Ising model on the ruby lattice, with J₁, J₂, J₃, J₅, J₆ and h

The infinite ruby lattice has sites (−1,−1), (2,−1), (1,1), (3,1), (−1,2), (1,3), repeated with periods (5,0) and (0,5), with metric R² = x² + xy + y². Each site has a spin σ = ±1, and H = Σ J σᵢσⱼ − Σ h σᵢ, counting each pair once, with couplings labelled by symmetry class.

class | R² | example | pairs per site
1 | 3 | (2,−1) to (1,1) | 1
2 | 4 | (1,1) to (3,1) | 1
3 | 7 | (4,−1) to (1,1) | 1
5 | 12 | (−1,−1) to (1,1) | 1/2
6 | 13 | (1,1) to (4,2) | 2

Bound the ground-state energy per site, E₀, for (J₁, J₂, J₃, J₅, J₆, h) = (10, 5, 1, −1, −4, 22), (3, 2, 1, 1, 1, 16) and (12, 2, 3, 2, −1, 24).

With spatial averages M = ⟨σ⟩ and C = ⟨σᵢσⱼ⟩, the energy per site is E = J₁C₁ + J₂C₂ + J₃C₃ + (1/2)J₅C₅ + 2J₆C₆ − hM. An inequality that holds in every state of a small cluster can be averaged over all the cluster's symmetry images. That makes it a linear constraint on these moments in any configuration, periodic or not. Below, a, b, c, … are the values on a cluster's sites, in order, and brackets give the classes of their pairs. Each step adds a constraint that the last optimum violates, and minimizes E again. The steps were picked from a wider search, with the final certificate known.

For (10, 5, 1, −1, −4, 22), E = −22M + 10C₁ + 5C₂ + C₃ − (1/2)C₅ − 8C₆. Term by term, E ≥ −93/2 at the moments (M, C₁, C₂, C₃, C₅, C₆) = (1, −1, −1, −1, 1, 1).
On the pair a (2,−1), b (1,1) [in class 1], L₁ = ⟨(1−a)(1−b)⟩ = 1 − 2M + C₁ ≥ 0. It was −2 at the last optimum; now linear programming gives E ≥ −53/2 at (1, 1, −1, −1, 1, 1).
On (4,−1), (1,1) [in class 3], L₂ = ⟨(1−a)(1−b)⟩ = 1 − 2M + C₃ ≥ 0. It was −2; now E ≥ −49/2 at (1, 1, −1, 1, 1, 1).
On (1,1), (3,1) [in class 2], L₃ = ⟨(1−a)(1−b)⟩ = 1 − 2M + C₂ ≥ 0. It was −2, but (0, −1, −1, −1, 1, 1) still reaches −49/2.
On the triangle a (1,1), b (4,2), c (2,4) [bc in class 2; ab, ac in 6], ⟨(b+c−a)²⟩ = 3 + 2C₂ − 4C₆ ≥ 1, as the sum is odd, so L₄ = 1 + C₂ − 2C₆ ≥ 0. It was −2; now E ≥ −33/2 at (0, −1, −1, −1, 1, 0).
On (1,1), (3,1), (1,3) [all pairs in class 2], (a+b+c)² ≥ 1 gives L₅ = 1 + 3C₂ ≥ 0. It was −2; now E ≥ −95/6 at (1/3, −1/3, −1/3, −1/3, 1, 1/3).
On the rectangle a (2,−1), b (4,−1), c (1,1), d (3,1) [ac, bd in 1; ab, cd in 2; ad, bc in 3], ⟨(a+b+c+d−1)²⟩ = 5 − 8M + 4C₁ + 4C₂ + 4C₃ ≥ 1, so L₆ = 1 − 2M + C₁ + C₂ + C₃ ≥ 0. It was −2/3; now E ≥ −31/2 at (1/2, 0, 0, 0, 1, 1/2).
The certificate is E + 31/2 = (19/2)L₁ + (1/2)L₂ + (1/2)L₃ + 4L₄ + (1/2)L₆ + (1/2)(1 − C₅), in which no term is negative. From above, a search of periodic cells suggests σ = −1 only at (6,−2), (−1,−1), (1,1), (4,2), (−3,4), (3,6), with periods (10,0), (0,10) (24-site cell). Per cell 12 of 24, 12 of 24, 12 of 24, 0 of 12 and 12 of 48 pairs are antiparallel, which matches the optimum, so E₀ = −31/2.
Relative to the ordering energy (a uniformly random configuration’s energy minus this one’s), 31/2, the gap went 200%, 71%, 58%, 58%, 6.5%, 2.2%, 0, and dropping one constraint reopens it to 123% (L₁), 6.5% (L₂), 2.2% (L₃), 32% (L₄) or 2.2% (L₆). For general couplings the multipliers are (2J₁ − 2J₂ − 2J₃ − 2J₆ + h)/4 on L₁, (2J₃ + h − 2J₁ − 2J₂ − 2J₆)/4 on L₂, (2J₂ + 2J₆ + h − 2J₁ − 2J₃)/4 on L₃, −J₆ on L₄, (2J₁ + 2J₂ + 2J₃ + 2J₆ − h)/4 on L₆ and −J₅/2 on (1 − C₅). Varying h alone, the proof holds for 20 ≤ h ≤ 24. Above 24 the structure is beaten by σ = +1 everywhere, with moments (1, 1, 1, 1, 1, 1).

For (3, 2, 1, 1, 1, 16), E = −16M + 3C₁ + 2C₂ + C₃ + (1/2)C₅ + 2C₆. With L₁ to L₆, E ≥ −25/2 at (1, 1, 1, 1, −1, −1).
On (1,1), (4,2) [in class 6], L₇ = ⟨(1−a)(1−b)⟩ = 1 − 2M + C₆ ≥ 0. It was −2; now E ≥ −17/2 at (1, 1, 1, 1, −1, 1).
On (−1,−1), (1,1) [in class 5], L₈ = ⟨(1−a)(1−b)⟩ = 1 − 2M + C₅ ≥ 0. It was −2; now E ≥ −8 at (1/2, 0, 0, 0, 0, 0).
On a (2,−1), b (4,−1), c (1,1), d (3,1), e (1,3) [ac, bd in 1; ab, cd, ce, de in 2; ad, bc in 3; ae, be in 6], ⟨(a+b+c+d+e−2)²⟩ = 9 − 20M + 4C₁ + 8C₂ + 4C₃ + 4C₆ ≥ 1, so L₉ = 2 − 5M + C₁ + 2C₂ + C₃ + C₆ ≥ 0. It was −1/2; now E ≥ −79/10 at (3/5, 1/5, 1/5, 1/5, 1/5, 1/5).
The certificate is E + 79/10 = (14/5)L₁ + (4/5)L₂ + (8/5)L₃ + (9/5)L₇ + (1/2)L₈ + (1/5)L₉. Take σ = −1 only at (7,−6), (−2,−4), (1,−2), (7,−1), (−2,1), (1,1), (4,4), (7,4), (−2,6), (4,7), with periods (15,0), (0,15) (54-site cell). Per cell 20 of 54, 20 of 54, 20 of 54, 10 of 27 and 40 of 108 pairs are antiparallel, and the moments are (17/27, 7/27, 7/27, 7/27, 7/27, 7/27), so −79/10 ≤ E₀ ≤ −425/54. The gap, (1/5)·(4/27) = 4/135, comes from L₉ = 4/27. The search did not close it.
Relative to the ordering energy, 425/54, the gap went 59%, 8.0%, 1.6%, 0.38%, and dropping one constraint widens it to 72% (L₁), 21% (L₂), 9.4% (L₃), 46% (L₇), 8.0% (L₈) or 1.6% (L₉). The simpler choice of σ = −1 only where x ≡ 2 mod 5 (6-site cell) has moments (2/3, 1/3, 1/3, 1/3, 1/3, 1/3), so the certificate's nonzero term is L₉ = 1/3, and it lies (1/5)·(1/3) = 1/15 above the lower bound.

For (12, 2, 3, 2, −1, 24), E = −24M + 12C₁ + 2C₂ + 3C₃ + C₅ − 2C₆. With L₁ to L₉, E ≥ −16 at (0, −1, 1, −1, −1, 1).
On (1,1), (3,1), (−1,2) [ac in 1; ab in 2; bc in 6], (a−b+c)² ≥ 1 gives L₁₀ = 1 + C₁ − C₂ − C₆ ≥ 0. It was −2; now E ≥ −68/5 at (2/5, −1/5, 1/5, −1/5, −1/5, 3/5).
On a (2,−1), b (4,−1), c (1,1), d (1,3) [ac in 1; ab, cd in 2; bc in 3; ad, bd in 6], ⟨(a+b+c−d−1)²⟩ = 5 − 4M + 2C₁ + 2C₃ − 4C₆ ≥ 1, so L₁₁ = 2 − 2M + C₁ + C₃ − 2C₆ ≥ 0. It was −2/5; now E ≥ −27/2 at (1/4, −1/2, 0, 0, −1/2, 1/2).
On a (2,−1), b (4,−1), c (1,1), d (3,1), e (6,1), f (−1,2), g (4,2), k (1,3), l (−1,4), m (2,4), o (1,6), add these lines, whose means follow the arrows:
  −(a + f) − 2(c + e + g + m + o) − 3(b + d + k + l) → −24M
  2(bd + dg + eg + kl + km + mo) + ac + cf → 14C₁
  2(ab + fl) → 4C₂
  2(ad + bc + cl + fk) + dm + gk → 10C₃
  2(be + lo) → 4C₅
  −(bk + dl + em + go) − 2(ak + cg + cm + df) → −12C₆
  de + ko − 2af → 0, in a further class 4, with R² = 9
Over 2¹¹ states the least sum is −20, so L₁₂ = 10 − 12M + 7C₁ + 2C₂ + 5C₃ + 2C₅ − 6C₆ ≥ 0. It was −1/2; now E ≥ −40/3 at (1/3, −1/3, 0, 0, −1/3, 1/2).
The certificate is E + 40/3 = (25/3)L₁ + (4/3)L₆ + (1/3)L₈ + (1/3)L₁₂. Take σ = −1 only where y ≡ 1, 4, 7, 8 mod 10 (12-site cell). Per cell 12 of 12, 8 of 12, 4 of 12, 6 of 6 and 8 of 24 pairs are antiparallel, and the moments are (0, −1, −1/3, 1/3, −1, 1/3), so E₀ = −40/3.
Relative to the ordering energy, 40/3, the gap went 20%, 2.0%, 1.3%, 0, and dropping one constraint reopens it to 41% (L₁), 7.1% (L₆), 2.3% (L₈) or 1.3% (L₁₂). In this structure (1,8) and its periodic copies can each change at no cost, and no two share a term, so the residual entropy is at least (1/12) ln 2 per site.

The searches whose results were kept took 0.6 s.